A Landau-level droplet of seven spin-polarized fermions at L = 63 with Gaussian repulsion: bounds from smaller clusters

Seven spin-polarized fermions in the plane are restricted to one Landau level, with orbitals of angular momentum 0, 1, 2, … and total angular momentum L = 63, which leaves 8,033 states. A pair of relative angular momentum m (odd) has the energy V_m = (1/2)^m, as for a Gaussian potential in the lowest level. Bound the least interaction energy E.

Bounds are rounded outwards (lower ones down, upper ones up), the certificate's constant down, and the first term of each S(x) up. Gaps come from the printed numbers.

The energy is Σ V_m n_m, where n_m ≥ 0 is the mean number of pairs with that m, so conditions on the n_m bound it from below. The m of the 21 pairs sum to 7/2 times the part of L that isn't in the centre of mass, so Σ m n_m ≤ 7·63/2 = 220.5, a mean m ≤ 21/2. The optimum, on the convex hull of V_m, is n₉ = 5.25 and n₁₁ = 15.75, with V₉ = 1/512 and V₁₁ = 1/2048, so E ≥ 5.25·(1/512) + 15.75·(1/2048) → 0.01.

The guiding-centre structure factor at wave number √x is a mean square. Averaged over directions, that says S(x) = 3.5 exp(x/2) + Σ n_m L_m(x) ≥ 0, with Laguerre's L_m. With the first term rounded up, that optimum has S(0.3) ≈ 4.07 + 5.25·(−0.418) + 15.75·(−0.465) ≈ −5.4. Imposing it at 19 points up to x = 5 gives 0.33, at n₅ ≈ 9.61, n₇ ≈ 4.23, n₁₉ ≈ 3.78 and n₂₁ ≈ 3.38 (rounded afterwards). The rounded certificate is V_m ≥ 0.0884 − 0.00488 m + 0.0972 L_m(0.4) + 0.00618 L_m(0.8) for m = 1, 3, …, 63, so E ≥ 21·0.0884 − 0.00488·220.5 − 0.0972·4.28 − 0.00618·5.23 ≥ 0.33.

Clusters give another bound. Let e_k(M) be the least energy of k particles with angular momentum M. Any k of the seven have the same energy per pair as the whole, and a mean internal M ≤ 63(k − 1)/6, so the lower convex hull of e_k over all M ≤ 63 bounds that energy. Only M near the mean are listed, but the hull also takes in the others, bounded by diagonalization or by the hull for k − 1.
k = 3, mean M ≤ 21: for M = 16 to 26, e₃ ≥ 0.0354, 0.0354, 0.0145, 0.0145, 0.0145, 0.0058, 0.0058, 0.0058, 0.0023, 0.0023, 0.0023. The hull rests on M = 21, so E ≥ (21/3)·0.0058 ≥ 0.04.
k = 4, mean M ≤ 63/2: for M = 27 to 36, e₄ ≥ 0.0975, 0.0971, 0.0971, 0.0526, 0.0526, 0.0519, 0.0519, 0.0291, 0.0291, 0.0289. The hull rests on M = 30 and 34, so E ≥ (21/6)·[(5/8)·0.0526 + (3/8)·0.0291] ≥ 0.15.

From above, the best single configuration, in the orbitals 0, 8, 9, 10, 11, 12, 13, has n₁, n₃, …, n₁₅ ≈ 1.42, 2.70, 3.80, 2.65, 1.37, 1.04, 1.08, 1.22 and, from all its unrounded n_m, E ≤ 1.20. Diagonalization gives 0.07, 3.93, 3.99, 2.43, 1.53, 1.28, 1.32, 1.37 and E ≤ 0.68.
bound | largest matrix | E ≥ | gap/0.68 | time
pairs | 1 | 0.01 | 99% | –
pairs and S(x) | 1 | 0.33 | 51% | 50 ms
k = 3 | 56 | 0.04 | 94% | 30 ms
k = 4 | 511 | 0.15 | 78% | 0.3 s

For L = 60 to 65, the best of these methods, rerun at each L, put E in [0.39, 0.93], [0.37, 0.89], [0.35, 0.84], [0.33, 0.68], [0.31, 0.68], [0.29, 0.68].